The order of the levels of a one-electron model of Eu⁵⁺

In the continuum in three dimensions, H = −½∇² + V(r) in atomic units, with V(r) = −(6 + 57/(1 + 4.1(e^(1.4r) − 1)))/r. The parameters are round model values. A level's label starts with its number of radial nodes plus ℓ + 1. In what order do the bound levels come, as 58 spin-½ particles fill them, and how short a proof does each step have?

Bounds are rounded outwards (lower ones down, upper ones up), and each staircase's heights away from the curve that it bounds, sometimes with an extra margin. Gaps between levels come from the printed numbers.

At a fixed energy ε, w = √r times the radial function obeys w″ = Qw in the variable ln r, with Q = (ℓ + ½)² + 2r²(V − ε). By Sturm's theorem its zeros count the sector's levels below ε, and raising Q can only remove zeros. So a staircase above Q can prove that one level is below ε, and a staircase below Q that the next is above. The table lists consecutive levels from a validated integration, leaving out the deepest, with the running number of states. It then gives the gap to the next level, between the middles of their intervals and relative to the lower one's binding energy, a separating ε, and the fewest steps found for the two staircases, with at most 60 each and round radii.

level | E between | states | gap | ε | steps
3s | −64.21 and −64.20 | 12 | 8.8% | – | none found
3p | −58.55 and −58.54 | 18 | 19% | −51 | 31 + 25
3d | −47.57 and −47.56 | 28 | 65% | −32 | 7 + 11
4s | −16.65 and −16.64 | 30 | 14% | – | none found
4p | −14.39 and −14.38 | 36 | 29% | −12 | 35 + 23
4d | −10.25 and −10.24 | 46 | 50% | −7 | 13 + 5
4f | −5.100 and −5.099 | 60 | 4.3% | – | none found
5s | −4.880 and −4.879 | 62 | 16% | – | none found
5p | −4.093 and −4.092 | 68 | 32% | −3.2 | 25 + 27
5d | −2.777 and −2.776 | 78 | – | – | –
In this model the 58 particles leave two places free in 4f.

Two of these pairs of staircases are written out below. On a step of height ±k², let a be k times its length in ln r. Then y = w′/w becomes k(y + k tanh a)/(k + y tanh a) for +k², and k(y − k tan a)/(k + y tan a) for −k². A finite first step starts w at y = k, and the last step adds a zero if it's entered with y < −k. A wall is an infinitely high step, which starts w at zero or ends the count. Each row gives the radius where a step ends, its height (proved in interval arithmetic), a, the new y and the zeros so far. The proof itself uses unrounded a and y.

For 3d < −32, Q = 6.25 − 12r + 64r² − 1140r/(41e^(1.4r) − 31), and a staircase above Q must give at least one zero:
r | height | a | y | zeros
0.062 | 6.26 | – | 2.502 | 0
0.1 | 0.6 | 0.3703 | 1.295 | 0
0.145 | −1.36 | 0.4333 | 0.4990 | 0
0.285 | −2.74 | 1.119 | −1.795 | 0
0.39 | 0.13 | 0.1131 | −3.992 | 0
0.6 | 11.4 | 1.454 | 16.09 | 1
∞ | wall | – | – | 1

For 4s > −32, Q = 0.25 − 12r + 64r² − 1140r/(41e^(1.4r) − 31), and a staircase below Q must give at most three zeros:
r | height | a | y | zeros
0.00135 | 0.08 | – | 0.2828 | 0
0.0033 | −0.16 | 0.3575 | 0.1055 | 0
0.0058 | −0.46 | 0.3825 | −0.1575 | 0
0.0097 | −0.91 | 0.4906 | −0.7315 | 0
0.016 | −1.6 | 0.6330 | −2.883 | 0
0.046 | −4.29 | 2.187 | 0.01336 | 1
0.069 | −5.83 | 0.9790 | −3.550 | 1
0.38 | −9.42 | 5.236 | 0.5873 | 3
0.48 | −6.24 | 0.5836 | −0.9194 | 3
0.61 | −1.87 | 0.3277 | −1.795 | 3
∞ | 6.09 | – | k ≈ 2.468 | 3

For 4d < −7, Q = 6.25 − 12r + 14r² − 1140r/(41e^(1.4r) − 31), and a staircase above Q must give at least two zeros:
r | height | a | y | zeros
0.048 | 6.26 | – | 2.502 | 0
0.075 | 1.45 | 0.5374 | 1.531 | 0
0.098 | −0.45 | 0.1794 | 0.9968 | 0
0.12 | −1.76 | 0.2687 | 0.5233 | 0
0.145 | −2.8 | 0.3167 | −0.02273 | 0
0.18 | −3.79 | 0.4209 | −0.8990 | 0
0.275 | −4.89 | 0.9372 | −8.753 | 0
0.59 | −6.69 | 1.974 | −0.3021 | 1
0.72 | −5.22 | 0.4550 | −1.518 | 1
0.88 | −2.62 | 0.3248 | −3.015 | 1
1.1 | 2.17 | 0.3287 | −7.271 | 1
1.75 | 23.64 | 2.257 | 5.429 | 2
∞ | wall | – | – | 2

For 4f > −7, Q = 12.25 − 12r + 14r² − 1140r/(41e^(1.4r) − 31), and a staircase below Q must give no zeros:
r | height | a | y | zeros
0.16 | 1.7 | – | 1.304 | 0
0.24 | −0.2 | 0.1813 | 0.7962 | 0
0.76 | −1.51 | 1.416 | −1.375 | 0
1.15 | 1.35 | 0.4813 | −1.817 | 0
∞ | 9.43 | – | k ≈ 3.071 | 0